Hydrogen in a spherical cavity: local-energy bounds

In atomic units, H = −½∇² − 1/r acts in the 3D continuum region r < 1, with ψ = 0 at r = 1. Bound E, the lowest level with ℓ = 0, from both sides. Levels are counted within that sector.

Bounds, including intermediate ones, are rounded outwards (lower ones down, upper ones up). Gaps and shortfalls come from the printed numbers.

Removing the wall at r = 1 lowers every level, to the Coulomb level n = 1, so E ≥ −1²/(2·1²) = −0.5000. A share 0.32 of the kinetic energy holds −1/r above its level n = 1, −0.5/0.32. The other 0.68 sees the empty cavity, whose lowest level exceeds 4.934, so E ≥ 0.68·4.934 − 0.5/0.32 ≥ 1.792. The tangent 1/r ≤ (3/32)/r² + 8/3 turns the empty cavity's Bessel order 1/2 into 1/4. That function's first positive zero exceeds 2.78, so E ≥ 2.78²/2 − 8/3 ≥ 1.197.

Put r = x and write the radial function as f(x). On 0 < x < 1,
  Hf = [−x f″ − 2f′ − 2f]/(2x).
The boundary condition is f(1) = 0. If f > 0 inside, E lies between the extremes of the local energy e = Hf/f (Barta). For e to stay finite, f needs f′(0) = −f(0) (the cusp) and f″(1) = −2f′(1).

For f = a₀ + a₁x + a₂x² + a₃x³ that means a₀ + a₁ = 0, a₀ + a₁ + a₂ + a₃ = 0 and a₁ + 3a₂ + 6a₃ = 0, so f = 3 − 3x − x² + x³ = (1 − x)(3 − x²). Then e = (6 + x)/(3 − x²), which is least at x = 0 and greatest at x = 1, so 2 ≤ E ≤ 3.5.

Degree 4 allows:
  f = (1 − x)(8 − 4x² + x³) = 8 − 8x − 4x² + 5x³ − x⁴,
  f′ = −8 − 8x + 15x² − 4x³,
  f″ = −8 + 30x − 12x²,
  2x·Hf = 40x − 52x² + 10x³ + 2x⁴,
  e = (20 − 6x − x²)/(8 − 4x² + x³).
Expand both polynomials in x^j(1 − x)^(3 − j):
j | numerator | denominator | ratio
0 | 20 | 8 | 2.500
1 | 54 | 24 | 2.250
2 | 47 | 20 | 2.350
3 | 13 | 5 | 2.600
The denominators are positive, so f has no other zero and e is a weighted mean of the ratios. Rows 1 and 3 prove 2.250 ≤ E ≤ 2.600. Subdivision sharpens that to 2.348 ≤ E ≤ 2.600, with e least near x = 0.44.

Degree 8 does better:
  f = (1 − x)(3917 − 1794x² + 55x³ + 295x⁴ − 10x⁵ − 30x⁶ + 5x⁷) = 3917 − 3917x − 1794x² + 1849x³ + 240x⁴ − 305x⁵ − 20x⁶ + 35x⁷ − 5x⁸,
  f′ = −3917 − 3588x + 5547x² + 960x³ − 1525x⁴ − 120x⁵ + 245x⁶ − 40x⁷,
  f″ = −3588 + 11094x + 2880x² − 6100x³ − 600x⁴ + 1470x⁵ − 280x⁶,
  2x·Hf = 18598x − 18600x² − 8498x³ + 8670x⁴ + 1450x⁵ − 1920x⁶ + 290x⁷ + 10x⁸,
  e = (9299 − x − 4250x² + 85x³ + 810x⁴ − 150x⁵ − 5x⁶)/(3917 − 1794x² + 55x³ + 295x⁴ − 10x⁵ − 30x⁶ + 5x⁷).
Expand both polynomials in x^j(1 − x)^(7 − j):
j | numerator | denominator | ratio
0 | 9299 | 3917 | 2.374011
1 | 65092 | 27419 | 2.373974
2 | 191023 | 80463 | 2.374048
3 | 304285 | 128180 | 2.373888
4 | 284095 | 119670 | 2.373987
5 | 155554 | 65522 | 2.374073
6 | 46302 | 19504 | 2.373975
7 | 5788 | 2438 | 2.374077
Rows 3 and 7, rounded outwards, prove 2.373888 ≤ E ≤ 2.374078. Subdivision sharpens that to 2.373979 ≤ E ≤ 2.374078, with e least near x = 0.43.

The next level in the sector is Δ ≈ 14.2 higher. Polynomials fitted to flatten e about a numerical solution's energy, checked exactly, give:
degree | lower | upper | gap/Δ | seconds
5 | 2.359 | 2.391 | 0.0023 | 0.009
7 | 2.37388 | 2.37411 | 1.6e-5 | 0.01
9 | 2.37399038 | 2.37399136 | 6.9e-8 | 0.03

At E ≈ 2.374 the eigenfunction's series begins 1 − x − 0.458x² + 0.472x³ + 0.0615x⁴ − 0.0788x⁵, and f/3917 begins 1 − x − 0.458x² + 0.472x³ + 0.0613x⁴ − 0.0779x⁵. The printed f of degree 8 has ⟨r⟩ ≈ 0.4683, against 0.4683 for the eigenfunction (both uncertified). Its bounds are 7.0e-6 Δ apart, while its mean energy agrees with E to 1e-8 Δ. The comparison bounds fall short of the best upper bound by 0.20 Δ (free atom), 0.041 Δ (shared kinetic energy) and 0.083 Δ (inverse-square tangent).

Local-energy bounds on the lowest level at four values of ℓ:
ℓ | lower | upper
0 | 2.373 | 2.374
1 | 8.223 | 8.224
2 | 14.967 | 14.968
3 | 22.895 | 22.896
So E lies below every level of ℓ = 1, 2 and 3.